Sums of squares for the gap of a 6-state chain with a matrix-product ground state

On an infinite chain with the states |0⟩, |1⟩, |2⟩, |3⟩, |4⟩, |5⟩, Ω has amplitudes ⋯A(s₁)A(s₂)⋯, where
A(0) = [[0,0,0], [0,0,1], [0,0,0]]
A(1) = [[1,0,0], [0,1,0], [0,0,0]]
A(2) = [[0,0,1], [0,0,0], [0,0,0]]
A(3) = [[1,0,0], [0,1,0], [0,0,1]]
A(4) = [[0,0,0], [0,0,0], [0,1,0]]
A(5) = [[0,0,0], [0,0,0], [1,0,0]]
In H = Σhᵢ, each h = 2P₁ + 2P₂ + 3P₃ + P₄ + P₅ + P₆ acts on 2 adjacent sites. The P's project on the spans of these orthogonal vectors (squared norms in brackets):
P₁: φ₁ = |00⟩ (1); φ₂ = |01⟩ (1); φ₃ = |02⟩ (1); φ₄ = |14⟩ (1); φ₅ = |15⟩ (1); φ₆ = |20⟩ (1); φ₇ = |21⟩ (1); φ₈ = |22⟩ (1); φ₉ = |42⟩ (1); φ₁₀ = |44⟩ (1); φ₁₁ = |45⟩ (1); φ₁₂ = |50⟩ (1); φ₁₃ = |54⟩ (1); φ₁₄ = |55⟩ (1)
P₂: φ₁₅ = |03⟩ − |10⟩ (2); φ₁₆ = |03⟩ + |10⟩ − 2|30⟩ (6)
P₃: φ₁₇ = |11⟩ − |13⟩ (2); φ₁₈ = |40⟩ − |52⟩ (2); φ₁₉ = |04⟩ + |25⟩ − |31⟩ (3); φ₂₀ = |11⟩ + |13⟩ − 2|33⟩ + |40⟩ + |52⟩ (8); φ₂₁ = 8|04⟩ − 9|11⟩ − 9|13⟩ + 8|25⟩ + 16|31⟩ − 6|33⟩ + 3|40⟩ + 3|52⟩ (600)
P₄: φ₂₂ = |12⟩ − |23⟩ (2); φ₂₃ = |12⟩ + |23⟩ − 2|32⟩ (6)
P₅: φ₂₄ = |34⟩ − |41⟩ (2); φ₂₅ = |34⟩ + |41⟩ − 2|43⟩ (6)
P₆: φ₂₆ = |35⟩ − |51⟩ (2); φ₂₇ = |35⟩ + |51⟩ − 2|53⟩ (6)
Bound the bulk gap Δ.

All bounds are rounded outwards (lower ones down, upper ones up). The factor after “at least” comes from the printed bounds, and is rounded down.

The entries of A(s₁)A(s₂) give the 2-site states that occur in Ω:
(1,1): |11⟩ + |13⟩ + |25⟩ + |31⟩ + |33⟩
(1,2): |24⟩
(1,3): |12⟩ + |23⟩ + |32⟩
(2,1): |05⟩
(2,2): |04⟩ + |11⟩ + |13⟩ + |31⟩ + |33⟩
(2,3): |03⟩ + |10⟩ + |30⟩
(3,1): |35⟩ + |51⟩ + |53⟩
(3,2): |34⟩ + |41⟩ + |43⟩
(3,3): |33⟩ + |40⟩ + |52⟩
They span 9 of 36 dimensions. Products of length 2 span all 3×3 matrices and 3 sites have exactly 9 zero-energy states. So on any longer stretch those differ only by their end indices, and Ω is the infinite chain's only one.

The transfer map E(X) = ΣA(s)XA(s)ᵀ is [[2,0,1], [0,2,1], [1,1,1]] on X₁₁,X₂₂,X₃₃, 2 on X₁₂ (likewise transposed), 1 on X₁₃ (likewise transposed) and 1 on X₂₃ (likewise transposed). From x(x − 1)⁴(x − 2)³(x − 3) = 0 its top eigenvalue is λ = 3, with left eigenvector L = diag(1, 1, 1) and right R = diag(1, 1, 1). The next in modulus is 2, so the correlation length is 2.47.

Upper bound. Superpose, with phases zˣ = e^(ikx), the states in which site x has B in place of A, where B(0) = 0, B(1) = e₂₁, B(2) = e₂₃, B(3) = e₂₁, B(4) = 0, B(5) = 0 in matrix units eᵢⱼ. A term of H feels only the copies with B under it, and each φ with N ≠ 0 contributes:
φ | N = ⟨φ|BA + zAB⟩ | weight × tr(N†LNR)/‖φ‖²
φ₉ | ze₃₃ | 2
φ₁₉ | −ze₂₁ | 1
φ₂₁ | −8ze₂₁ | 8/25
φ₂₂ | ze₂₃ | 1/2
φ₂₃ | −ze₂₃ | 1/6
φ₂₄ | −ze₃₁ | 1/2
φ₂₅ | −ze₃₁ | 1/6
The sum 349/75, over λ²tr(LR) = 27, is the energy per site: 349/2025 at k = 0. Copies 0,1,2,3 sites apart overlap by 1/3, 2/9, 4/27, 8/81, and the Fourier sum of all overlaps is the squared norm per site, 5/3. So Δ ≤ 0.104. The single mode Σₓe^(ikx)(Oₓ − ⟨O⟩)Ω with O = |0⟩⟨2| and k = 0 gives 83/75. Optimizing B on 1, 2 sites (45, 270 parameters, 0.2 s) gives Δ ≤ 0.103, 0.0826 at k = 0.

Lower bounds. Let εₘ be the least nonzero level of m consecutive terms with open ends. Terms more than 1 apart commute, so their products are ≥ 0, and ‖h‖ ≤ 3. Squaring the block and adding its translates, as Knabe did, then gives Δ ≥ (mεₘ − 3)/(m − 1), which no length below makes positive. More flexibly, a semidefinite program makes Σᵢⱼhᵢhⱼ/(m − |i − j|) − γΣhᵢ/m + Y⊗1 − 1⊗Y ≥ 0 on the block, where Y acts on the excited states of m − 1 terms, within each class of strings that they connect. Over all translates Y cancels and only distant products are missing, so H² ≥ γH and Δ ≥ γ.
m | largest matrix | εₘ ≥ | unknowns in Y | γ | seconds
2 | 30 | 1/3 | 41 | fails (≈ −0.81) | 0.06
3 | 140 | 0.2812 | 1274 | fails (≈ −0.13) | 2

So Δ ≤ 0.0826, and none of these lower bounds is positive. The level ε₃ exceeds Δ by a factor of at least 3.4. A ring of 5 sites has gap 0.143 (uncertified), but these bounds are for the infinite chain.